Weighted clusters for the spin-1/2 Heisenberg model in a field on the doubled diamond lattice, J = (1, 1), h = 1.5

Spins 1/2 sit on the infinite doubled diamond lattice (two copies, or layers, joined site by site). Its 3D cell has four sites (A1 to A4), and A4(1,0,0) is A4 shifted by (1,0,0) cells. Each cell's ten bonds form two symmetry classes:
class 1, J₁ = 1: A1–A4, A1–A4(1,0,0), A1–A4(0,1,0), A1–A4(0,0,−1), A2–A3, A2–A3(1,0,0), A2–A3(0,1,0), A2–A3(0,0,−1) (in a layer, making separate nets)
class 2, J₂ = 1: A1–A2, A3–A4 (rungs, making dimers)
H = Σ J Sᵢ·Sⱼ − h Σ Sᶻᵢ counts each bond once, with h = 1.5 and ħ = 1. Bound the ground-state energy per site, e.

Bounds are rounded outwards (lower ones down, upper ones up), and a tiny safety margin can shift even round values. Unless stated otherwise, gaps and percentages come from the printed numbers.

Let c₁, c₂ be the means of ⟨S·S⟩ over each class and m that of ⟨Sᶻ⟩ over the sites. Then e = 2c₁ + 0.5 c₂ − 1.5 m. Let each bond take the field 0.3 |J| from each end. One bond splits by its total Sᶻ, with levels −0.75, 0.25, −0.05, 0.55. Term by term, e ≥ −(5/2) × 0.75 = −1.8750.

Any state bounds e from above. These repeat a unit along the given cell vectors, perhaps with commuting or disjoint gates on top, so that interval arithmetic can evaluate them on the infinite lattice.
optimized unit | repeated by | e ≤
four unentangled spins | (1,0,0) (0,1,0) (0,0,1) | −0.7375 + 10⁻⁶
four spins with 10 commuting gates exp(−iθSᶻSᶻ), one a bond, in local axes | (1,0,0) (0,1,0) (0,0,1) | −0.8502
one 16-site cluster | (1,1,1) (1,−1,1) (1,−1,−1) | −0.8134
one 16-site cluster joined by four 4-site gates | (1,1,1) (1,0,2) (1,−1,−1) | −0.8505

For Anderson's cluster bound, spread one cell's total couplings, 8 for c₁, 2 for c₂ and −6 for m, over the matching terms in a cluster, to make an operator W. Averaged over its symmetry copies, ⟨W⟩ = 4e in the ground state, so e ≥ λ/4 for its lowest eigenvalue λ. The weights can be tuned, and other terms added with weights that cancel over equivalent places, since neither changes that average. These are six of 31 clusters tried with tuned weights, each the best trade-off of bound and simplicity in its size range, except V, picked as a weaker contrast:
I, A1 with four of its five neighbours: A1, A2, A4(1,0,0), A4(0,1,0), A4(0,0,−1)
II, A1 with its five neighbours and one further site: A1, A4, A2, A3, A4(1,0,0), A4(0,1,0), A4(0,0,−1)
III, A1 with its five neighbours and three further sites: A1, A4, A2, A4(1,0,0), A4(0,1,0), A4(0,0,−1), A3(1,0,0), A3(0,1,0), A3(0,0,−1)
IV, a class-2 bond with its eight neighbours: A1, A2, A3, A4, A3(1,0,0), A3(0,1,0), A3(0,0,−1), A4(1,0,0), A4(0,1,0), A4(0,0,−1)
V, a class-1 hexagon with six of its 18 neighbours: A1, A4, A1(−1,0,0), A4(−1,1,0), A1(−1,1,0), A4(0,1,0), A2, A3, A2(−1,0,0), A3(0,1,0), A2(−1,1,0), A3(−1,1,0)
VI, A1 with its five neighbours and seven further sites: A1, A4, A2, A3, A4(1,0,0), A4(0,1,0), A4(0,0,−1), A3(1,0,0), A3(0,1,0), A3(0,0,−1), A1(−1,0,0), A1(0,−1,0), A1(0,0,1)

The table has certified lower bounds on e, with the number of free weights in brackets. The gap is from a row's best bound to the best trial state's energy, relative to that energy's magnitude, 0.8505.
cluster | sites | bonds by class | equal weights | tuned weights | added pair terms | added three-site terms | gap | seconds
I | 5 | 3+1 | −1.3926 | −1.0305 (2) | none free | none free | 21% | 0.2
II | 7 | 5+2 | −1.2867 | −0.9644 (7) | −0.9541 (19) | −0.9414 (50) | 11% | 0.9
III | 9 | 7+4 | −1.1385 | −0.9585 (7) | −0.9464 (23) | −0.9377 (88) | 10% | 2
IV | 10 | 8+5 | −1.1204 | −0.9501 (2) | −0.9419 (4) | −0.9375 (8) | 10% | 3
V | 12 | 12+6 | −1.0365 | none free | none free | none free | 22% | 0.7
VI | 13 | 11+5 | −1.1152 | −0.9359 (12) | −0.9108 (48) | not run | 7.1% | 14
On VI, tuned weights close 68% of the gap from −1.1152 and added pair terms 9.5%. The 10 sites of IV beat the 12 of V by 0.099.

Number the sites of VI from 1 to 13. Each row's terms share its weight evenly.
for | terms | equal weight | mean in a ground state of that W | tuned weight
c₁ | 1–2 | 8/11 | −0.180 | 1.62
c₁ | 1–5, 1–6, 1–7 | 24/11 | −0.370 | 2.59
c₁ | 2–11, 2–12, 2–13 | 24/11 | −0.387 | 1.78
c₁ | 3–4 | 8/11 | −0.317 | 0.56
c₁ | 3–8, 3–9, 3–10 | 24/11 | −0.372 | 1.45
c₂ | 1–3 | 0.4 | −0.197 | 1.31
c₂ | 2–4 | 0.4 | −0.247 | 0.57
c₂ | 5–8, 6–9, 7–10 | 1.2 | −0.255 | 0.12
m | 1 | −6/13 | 0.080 | −1.9
m | 2 | −6/13 | −0.268 | −1.3
m | 3 | −6/13 | −0.188 | −1.06
m | 4 | −6/13 | 0.410 | −0.29
m | 5, 6, 7 | −18/13 | 0.098 | −0.71
m | 8, 9, 10 | −18/13 | 0.295 | −0.35
m | 11, 12, 13 | −18/13 | 0.429 | −0.39
Equal weights let m be −0.268 on site 2 but 0.429 on the equivalent site 11. Tuning gives these two terms the weights −1.3 and −0.13, and both means become 0.115 in a mixture of the tuned W's lowest states. For total Sᶻ = −1/2, 1/2, 3/2, 5/2, 7/2, W's lowest levels are −3.7066, −3.7409, −3.7435, −3.6981, −3.5717, and no other sector goes below the least of them. With these rounded weights, interval Cholesky factorization proves W ≥ −3.7436, so e ≥ −0.9359.

That optimum still tells apart operators that the lattice makes equivalent. Added terms equalize the sets (a), (b) and (c) in turn, each the best of up to four tried, using 13 of the 36 further free weights.
set | added terms | mean just before its turn | weight
(a) | SˣSˣ + SʸSʸ on 1–11, 1–12, 1–13 | 0.190 | −2.685
(a) | SˣSˣ + SʸSʸ on 2–5, 2–6, 2–7 | 0.196 | −0.063
(a) | SˣSˣ + SʸSʸ on 4–8, 4–9, 4–10 | 0.236 | 0.457
(a) | SˣSˣ + SʸSʸ on 5–6, 5–7, 6–7 | 0.230 | 0.596
(a) | SˣSˣ + SʸSʸ on 8–9, 8–10, 9–10 | 0.251 | 0.329
(a) | SˣSˣ + SʸSʸ on 11–12, 11–13, 12–13 | 0.255 | 1.366
(b) | SˣSˣ + SʸSʸ on 2–8, 2–9, 2–10 | −0.181 | 0.887
(b) | SˣSˣ + SʸSʸ on 3–11, 3–12, 3–13 | −0.190 | −0.071
(b) | SˣSˣ + SʸSʸ on 4–5, 4–6, 4–7 | −0.225 | −0.357
(b) | SˣSˣ + SʸSʸ on 5–9, 5–10, 6–8, 6–10, 7–8, 7–9 | −0.214 | −0.459
(c) | Sᶻ₁Sᶻ₁₃, Sᶻ₁Sᶻ₁₁, Sᶻ₁Sᶻ₁₂ | 0.038 | −2.014
(c) | Sᶻ₂Sᶻ₅, Sᶻ₂Sᶻ₆, Sᶻ₂Sᶻ₇ | 0.042 | 0.496
(c) | Sᶻ₄Sᶻ₈, Sᶻ₄Sᶻ₉, Sᶻ₄Sᶻ₁₀ | 0.050 | 0.198
(c) | Sᶻ₅Sᶻ₆, Sᶻ₅Sᶻ₇, Sᶻ₆Sᶻ₇ | 0.053 | 0.379
(c) | Sᶻ₈Sᶻ₉, Sᶻ₈Sᶻ₁₀, Sᶻ₉Sᶻ₁₀ | 0.053 | 0.143
(c) | Sᶻ₁₁Sᶻ₁₂, Sᶻ₁₁Sᶻ₁₃, Sᶻ₁₂Sᶻ₁₃ | 0.060 | 0.798
The 15 earlier weights are now 1.578, 2.634, 2.06, 0.433, 1.295, 1.436, 0.631, −0.067, −1.876, −1.48, −0.967, −0.199, −0.696, −0.278, −0.504. With this rounding, W ≥ −3.6570, so e ≥ −0.9143, a gain of 0.0216. With unrounded weights, the three steps bring 52%, 31% and 16% of the gain (99% in all, owing to rounding). The table's −0.9108 comes from a separate certificate, with all 48 free weights tuned to seven decimals.

The best lower bound is the table's entry for VI with added pair terms, whose certificate isn't printed. So −0.9108 ≤ e ≤ −0.8505, which is 0.1130 to 0.1733 below the unentangled state's −0.7375. Diagonalizing 16 sites with periods (1,1,1) (1,−1,1) (1,−1,−1) gives an uncertified −0.8988.
uncertified mean | optimum of cluster VI | best trial state | difference × coefficient in e
c₁ | −0.3044 | −0.2630 | 0.0828
c₂ | −0.2896 | −0.2843 | 0.0027
m | 0.1048 | 0.1216 | −0.0252
The last column adds up to 0.0603, which is cluster VI's gap.

Retuning cluster IV, without added terms, at other values of h gives these bounds, beside its uncertified means:
h | e ≥ | c₁ | c₂ | m
0 | −0.8751 | −0.35 | −0.35 | 0.00
0.5 | −0.8795 | −0.35 | −0.34 | 0.03
1 | −0.9038 | −0.34 | −0.31 | 0.07
2 | −1.0139 | −0.29 | −0.24 | 0.15
2.5 | −1.1051 | −0.25 | −0.20 | 0.20
3.5 | −1.3477 | −0.13 | −0.06 | 0.30
Used as a trial state at another h, the original ground state has energy e + (−m)(h − 1.5), which can't be below that row's bound. Since e ≤ −0.8505, h = 3.5 gives m ≤ (−1.3477 + 0.8505)/(−2) ≤ 0.249 and h = 0 gives m ≥ (−0.8751 + 0.8505)/1.5 ≥ −0.017.